An image state outside a dielectric in a parallel magnetic field

The image charge is 0.5, so v = 0.125/z. In atomic units H = −½ d²/dz² + V on the continuum z > 0, with a hard wall at 0 and V = −v + 0.000002z², for B = 0.002 and an orbit centred on the wall. Enclose E, the lowest level.

Bounds are rounded outwards (lower ones down, upper ones up), and coefficients so as to lower each tangent and raise the parabola; even an exact value may get a small safety margin. Gaps and percentages come from the printed numbers.

Since V ≥ −0.125/z, the Coulomb level with no nodes, n = 1, gives E ≥ −0.125²/(2·1²) = −1/128. V is convex in 1/z, so it lies above its tangent at z = 7.8, 0.00036 − 0.1269/z. Hence E ≥ 0.00036 − 0.1269²/(2·1²) ≥ −0.0077. V is concave in z², so it lies below the parabola −0.01171 + 0.00001726z² that touches at z = 16. Its frequency is ω = √0.00003452, so E ≤ −0.01171 + 1.5ω ≤ −0.00289.

The positive function ψ = z (z + 640)^(147.2) exp(−0.355z) has
  Hψ/ψ = V − 0.0630125 + 0.125/z + 52.486/(z + 640) − 10760.32/(z + 640)².
Interval arithmetic shows that this exceeds −0.00757 everywhere, so by Barta's theorem E does too.
Some values, each from the unrounded v:
z | V | tangent | parabola | Hψ/ψ
0.3 | −0.417 | −0.423 | −0.0117 | −0.00729
1 | −0.125 | −0.127 | −0.0117 | −0.00732
3 | −0.0416 | −0.0419 | −0.0116 | −0.00739
6 | −0.0208 | −0.0208 | −0.0111 | −0.00748
9 | −0.0137 | −0.0137 | −0.0103 | −0.00753
10 | −0.0123 | −0.0123 | −0.00998 | −0.00753
20 | −0.00545 | −0.00599 | −0.00481 | −0.00739
30 | −0.00237 | −0.00387 | 0.00382 | −0.00685
60 | 0.00512 | −0.00176 | 0.0504 | −0.00279

Temple's E ≥ ⟨H⟩ − variance/(ρ − ⟨H⟩) needs a floor ρ under all but one level. The tangent at z = 23, with n = 2, gives 0.003173 − 0.1737²/(2·2²) ≥ −0.000599. That is used as ρ. The trial φ = z (1 − 0.015z)exp(−0.11z) has Hφ = z (−0.007475 + 0.00009075z)exp(−0.11z) + (V + 0.125/z)φ, so ⟨H⟩ ≈ 0.0082535 − 0.0160563 + 0.0003509 = −0.0074519, the first term being kinetic, with variance 2.51e-8. Subtracting 2.51e-8/0.00685 gives E ≥ −0.00746.

Lehmann's and Ritz's bounds from z (1 + (α − 0.125)z)exp(−αz), with a geometric sequence of α chosen afresh in each row. The moments (uncertified) are Ritz's, and the variance is that of the mixture with the highest Temple bound. Gaps are relative to the last ⟨v⟩.
functions | first α | ratio | ⟨z⟩ | ⟨v⟩ | variance | lower | upper | gap/⟨v⟩ | seconds, given the α
1 | 0.11 | – | 11.5 | 0.0161 | 2.5e-8 | −0.0074556 | −0.0074518 | 2.3e-4 | 0.008
2 | 0.089 | 1.2 | 11.4 | 0.0162 | 8.6e-9 | −0.00745509 | −0.00745419 | 5.5e-5 | 0.008
3 | 0.12 | 1.2 | 11.3 | 0.0163 | 7.6e-10 | −0.007454746 | −0.007454658 | 5.4e-6 | 0.01
5 | 0.1 | 1.2 | 11.3 | 0.0163 | 2.3e-11 | −0.0074546788 | −0.0074546755 | 2.0e-7 | 0.02

So −0.0074546788 ≤ E ≤ −0.0074546755. Half of the variance comes from z < 27 with one function, and from z < 52 with 5. Relative to ⟨v⟩, the earlier lower bounds fall short of the best upper one by 2.2% (Coulomb), 1.5% (tangent) and 0.71% (Barta).

Some low levels:
level | tangent | parabola | lower | upper
1 | −0.0077 | −0.00289 | −0.007455 | −0.007454
2 | −0.000599 | 0.003835 | 0.000953 | 0.000954
3 | 0.002518 | 0.008551 | 0.005953 | 0.005956
4 | 0.00506 | 0.012927 | 0.010474 | 0.010492